The valence population of Ga in GaH₃ from density matrices under an energy cap

GaH₃ is trigonal planar, in the yz plane with one bond along z. It has Ga–H = 1.57 Å. Ĥ is the Coulomb Hamiltonian of 6 electrons (28 more are frozen) in 7 orbitals: 5a₁′² 4e′⁴ of Hartree–Fock (RHF) in cc-pVDZ, and the 4 virtual combinations closest to the STO-3G space. Its rounded integrals define a finite-basis problem, not the continuum one. Energies are in mEh, with totals counted from E(RHF) = −1924.928 Eh. The Fock levels are 5a₁′ −599 (57% on Ga), 4e′ −427 (60% on H), 3a₂″ 131 (100% on Ga), 6a₁′ 339 (57% on H) and 5e′ 504 (61% on Ga). Percentages are uncertified weights of orbitals on sets of like atoms and, below, of vectors in excitations i → a of the RHF determinant (only the largest are listed).

ψ is the lowest of 152 ¹A₁ states (in C₂v), and A is the valence population of Ga, the number of electrons in its atomic orbitals. Operators are projected on these states. Atomic orbitals are the valence STO-3G functions, projected on the active orbitals and Löwdin-orthogonalized. Enclose ⟨A⟩ in ψ by semidefinite programs over the 245 elements of the one- and two-electron density matrices, given the electron number N, the spin S and an upper bound U on the energy. Bounds are rounded outwards. Widths are taken from the printed bounds; other table entries, intermediate steps and diagnostics use unrounded values.

The one-electron matrix of A has the rounded eigenvalues 0 (×3), 1 (×4). Filling the unrounded ones from either end with 3 pairs gives A₋ = 0 ≤ A ≤ A₊ = 6. Shell by shell, RHF gives 2×0.5733 (5a₁′) + 4×0.3951 (4e′) ≈ 2.727. Every state has ⟨O†O⟩ ≥ 0 for O ~ aa (D), a†a† (Q) and a†a (G), and ⟨O†O + OO†⟩ ≥ 0 for aaa (T1) and a†aa (T2). For O ~ a†a that keep its spin and spatial symmetry, the eigenstate ψ also obeys 7 Brillouin equations ⟨[Ĥ, O]⟩ = 0 (B) and, being the lowest, stability, ⟨[O†, [Ĥ, O]]⟩ ≥ 0 (St). So ⟨A⟩ lies between the extremes of A over all density matrices that pass these tests and have ⟨Ĥ⟩ ≤ U; no gap is needed. With U = −40.60, from full CI, verified dual solutions give these intervals, whose widths are in units of 0.0284, the distance from RHF's 2.7272 to the uncertified true 2.7556:
conditions | largest block | seconds | energy ≥ | ⟨A⟩ | width
D and occupations ≤ 2 | 14 | 0.36 | −1116 | [0.01, 4.96] | 170
DQ | 14 | 0.41 | −87 | [2.28, 3.36] | 38
DQG | 21 | 0.73 | −50.1 | [2.52, 3.02] | 18
DQG + B | 21 | 0.78 | −50.1 | [2.738, 2.809] | 2.5
DQG + T1 + T2 | 124 | 13 | −40.696 | [2.730, 2.781] | 1.8
DQG + T1 + T2 + B | 124 | 12 | −40.696 | [2.7529, 2.7588] | 0.21

B removes 86% of the DQG width. It cannot raise the energy bound, since the relaxed set is closed under orbital rotations. T1 and T2 take the distance from that bound to U from 9.5 to 0.096, for which a square-root law predicts a width of 0.5×√(0.096/9.5) ≈ 0.050; it is 0.051. Keeping occupations between 0 and 2, DQG + B gives [2.73, 2.88] without D, [2.735, 2.823] without Q and [2.71, 3.00] without G.

On states of this N and S, with the squares O†O sorted by O's spin, the DQG certificates read, with rounded multipliers, A − 2.52 ⪰ 0.0131(U − Ĥ) + squares, whose mean in ψ includes 34% from singlet G, 32% from triplet G and 25% from singlet D; and 3.02 − A ⪰ 0.0132(U − Ĥ) + squares, whose mean in ψ includes 31% from triplet G, 29% from singlet G and 28% from singlet D. DQG's extreme one-electron density matrices (uncertified) differ most in:
element | of A | at the minimum | in ψ | at the maximum
5a₁′–6a₁′ | 0.495 | −0.048 | 0.021 | 0.121
4e′–5e′ | 0.489 | −0.088 | −0.0004 | 0.079
5a₁′ | 0.573 | 1.975 | 1.980 | 1.963
6a₁′ | 0.427 | 0.035 | 0.035 | 0.045
The minimum has |⟨[Ĥ, O]⟩| = 150 for the rotation of 5a₁′ into 6a₁′, and a violated doublet T2 condition, led by a†(4e′) a(5a₁′) a(6a₁′). The maximum has |⟨[Ĥ, O]⟩| = 150 for the rotation of 4e′ into 5e′, and a violated doublet T2 condition, led by a†(4e′) a(5a₁′) a(6a₁′).

Looser caps give these intervals, beside the extremes over genuine states under the same cap:
cap U | all ¹A₁ states (uncertified) | DQG | DQG + B | DQG + B + St
none | – | [A₋, A₊] | [1.80, 5.10] | [2.19, 4.53]
0 (RHF) | [2.24, 3.28] | [2.19, 3.35] | [2.69, 2.89] | [2.69, 2.89]
−39.3 (CISD) | [2.66, 2.85] | [2.50, 3.04] | [2.736, 2.812] | [2.736, 2.812]
−40.60 (full CI) | [2.7510, 2.7602] | [2.52, 3.02] | [2.738, 2.809] | [2.738, 2.809]

Under the RHF and CISD caps, DQG + B gives a narrower interval than perfect knowledge of which density matrices belong to states would. With no cap, B and St leave 39% of DQG's interval, and B alone 55%. The RHF value, 2.72717, is first excluded by DQG + B, and DQG + T1 + T2 + B proves that correlation in this space raises ⟨A⟩ by 0.0257 to 0.0317. The net charge on Ga, 3 − ⟨A⟩, lies in [0.2412, 0.2471].